Enclosing the natural occupation numbers of nitroxyl

Nitroxyl, HNO, lies in the yz plane, with z pointing from N to O and H on the +y side. It has N–H = 1.07 Å, N–O = 1.20 Å and ∠HNO = 109°. Ĥ is the Coulomb Hamiltonian of 8 electrons (8 more are frozen) in 8 orbitals: 5a′² 6a′² 1a″² 7a′² of Hartree–Fock (RHF) in cc-pVDZ, and the span of their 4 most occupied MP2 natural virtuals. Its rounded integrals define a finite-basis problem, not the continuum one. Energies are in mEh, with totals counted from E(RHF) = −129.799 Eh. The Fock levels are 5a′ −738 (54% on O), 6a′ −659 (54% on O), 1a″ −591 (57% on O), 7a′ −417 (49% on O), 2a″ 210 (56% on N), 8a′ 703, 9a′ 888 (52% on N) and 10a′ 1228. Percentages are uncertified weights of orbitals on atoms and, below, of vectors in excitations i → a of the RHF determinant (only the largest are listed).

ψ is the lowest of 924 ¹A′ states (in Cs), and n₁ ≥ … ≥ n₈ are the eigenvalues of its spin-summed one-electron density matrix. Given sharp floors L under its energy and β under the next level, bound them from the energies E and occupations of trial states φ: configuration interaction truncated by excitation rank. Bounds are rounded outwards. Widths are taken from the printed bounds; other table entries, intermediate steps and diagnostics use unrounded values.

As an exception, sums of occupations come from their rounded bounds. The margin (±) from Weyl's inequality is rounded up.

The second ¹A′ level (90% 7a′² → 2a″²), rounded down, is β = 235. A verified Cholesky factorization of Ĥ − β plus a rank-one term proves that only ψ lies below it (this step needs the whole matrix, and is not timed below). A converged Temple bound gives L ≈ −123.2153. By Eckart, the angle between φ and ψ has sin²θ ≤ (E − L)/(β − L). Half of any orbital's occupation is a probability, sin²α, and no measurement separates two states by more than their angle, so α moves by at most θ. By min–max this holds for each n_k.

CISD lies 6.7701 above L, so θ ≤ arcsin √(6.7701/358.215) ≈ 0.1380. Its n₅ = 0.0689 has α = 0.1867, so ψ's lies between 2 sin²(0.1867 − θ) and 2 sin²(0.1867 + θ), in [0.004, 0.204]. Its n₄ = 1.9355 has α = 1.3903, so ψ's lies between 2 sin²(1.3903 − θ) and 2 sin²(1.3903 + θ), in [1.803, 1.997]. Weyl's inequality with the trace distance gives only n₅ = 0.0689 ± 0.275, which does not even prove it positive. The last column divides by the uncertified true n₅ = 0.0803.
φ | dimension | ms to find φ | E − L | θ ≤ | true θ (uncertified) | n₄ of φ | of ψ | n₅ of φ | of ψ | width/n₅
RHF | 1 | <0.1 | 123 | 0.627 | 0.26 | 2 | [1.312, 2] | 0 | [0, 0.688] | 8.6
CISD | 87 | 1 | 6.77 | 0.138 | 0.046 | 1.9355 | [1.803, 1.997] | 0.0689 | [0.004, 0.204] | 2.5
CISDT | 299 | 7 | 6.05 | 0.131 | 0.042 | 1.9350 | [1.812, 1.995] | 0.0705 | [0.006, 0.198] | 2.4
CISDTQ | 625 | 42 | 0.146 | 0.0202 | 0.0053 | 1.9258 | [1.909, 1.941] | 0.0800 | [0.064, 0.097] | 0.41
CISDTQ5 | 837 | 130 | 0.0810 | 0.0151 | 0.0038 | 1.9257 | [1.913, 1.937] | 0.0802 | [0.068, 0.093] | 0.31
CISDTQ56 | 913 | 120 | 0.000940 | 0.00162 | 0.00036 | 1.9256 | [1.9243, 1.9268] | 0.0803 | [0.0790, 0.0817] | 0.034

With CISDTQ56's θ ≤ 0.00162:
occupation | φ's natural orbital | in φ | α | in ψ
n₁ | 53% 5a′ | 1.9884 | 1.4945 | [1.98786, 1.98886]
n₂ | 47% 5a′ | 1.9791 | 1.4684 | [1.9784, 1.9798]
n₃ | 85% 7a′ | 1.9749 | 1.4586 | [1.9741, 1.9757]
n₄ | 100% 1a″ | 1.9256 | 1.3767 | [1.9243, 1.9268]
n₅ | 100% 2a″ | 0.0803 | 0.2018 | [0.0790, 0.0817]
n₆ | 58% 8a′ | 0.0225 | 0.1063 | [0.0218, 0.0233]
n₇ | 60% 9a′ | 0.0173 | 0.0930 | [0.0166, 0.0179]
n₈ | 95% 10a′ | 0.0119 | 0.0772 | [0.0114, 0.0125]

The weak occupations, from n₅ on, add up to [0.1288, 0.1354], while 8 less the others gives [0.1288, 0.1354]. Between 0.02 and 1.98, a common rule for choosing active orbitals, lie n₂ to n₆, and provably no others. Lowering L by 0.1 would widen n₅ to [0.067, 0.095], by 1 to [0.044, 0.127] and by 10 to [0.002, 0.258].

Varying N–O, with new orbitals, CISDTQ56 gives:
N–O | E − L | β − L | θ ≤ | n₄ of φ | of ψ | n₅ of φ | of ψ
1.00 Å | 0.000179 | 518 | 0.000588 | 1.9593 (1a″) | [1.95900, 1.95967] | 0.0449 (2a″) | [0.04458, 0.04529]
1.20 Å | 0.000940 | 358 | 0.00162 | 1.9256 (1a″) | [1.9243, 1.9268] | 0.0803 (2a″) | [0.0790, 0.0817]
1.40 Å | 0.00338 | 276 | 0.00351 | 1.8715 (1a″) | [1.8680, 1.8750] | 0.1354 (2a″) | [0.1319, 0.1390]
1.60 Å | 0.00765 | 266 | 0.00537 | 1.8234 (1a″) | [1.817, 1.830] | 0.1819 (2a″) | [0.175, 0.189]
1.90 Å | 0.000890 | 206 | 0.00208 | 1.9451 (6a′) | [1.9437, 1.9465] | 0.0612 (8a′) | [0.0598, 0.0627]

So n₅ is higher at 1.60 Å than at any other value shown.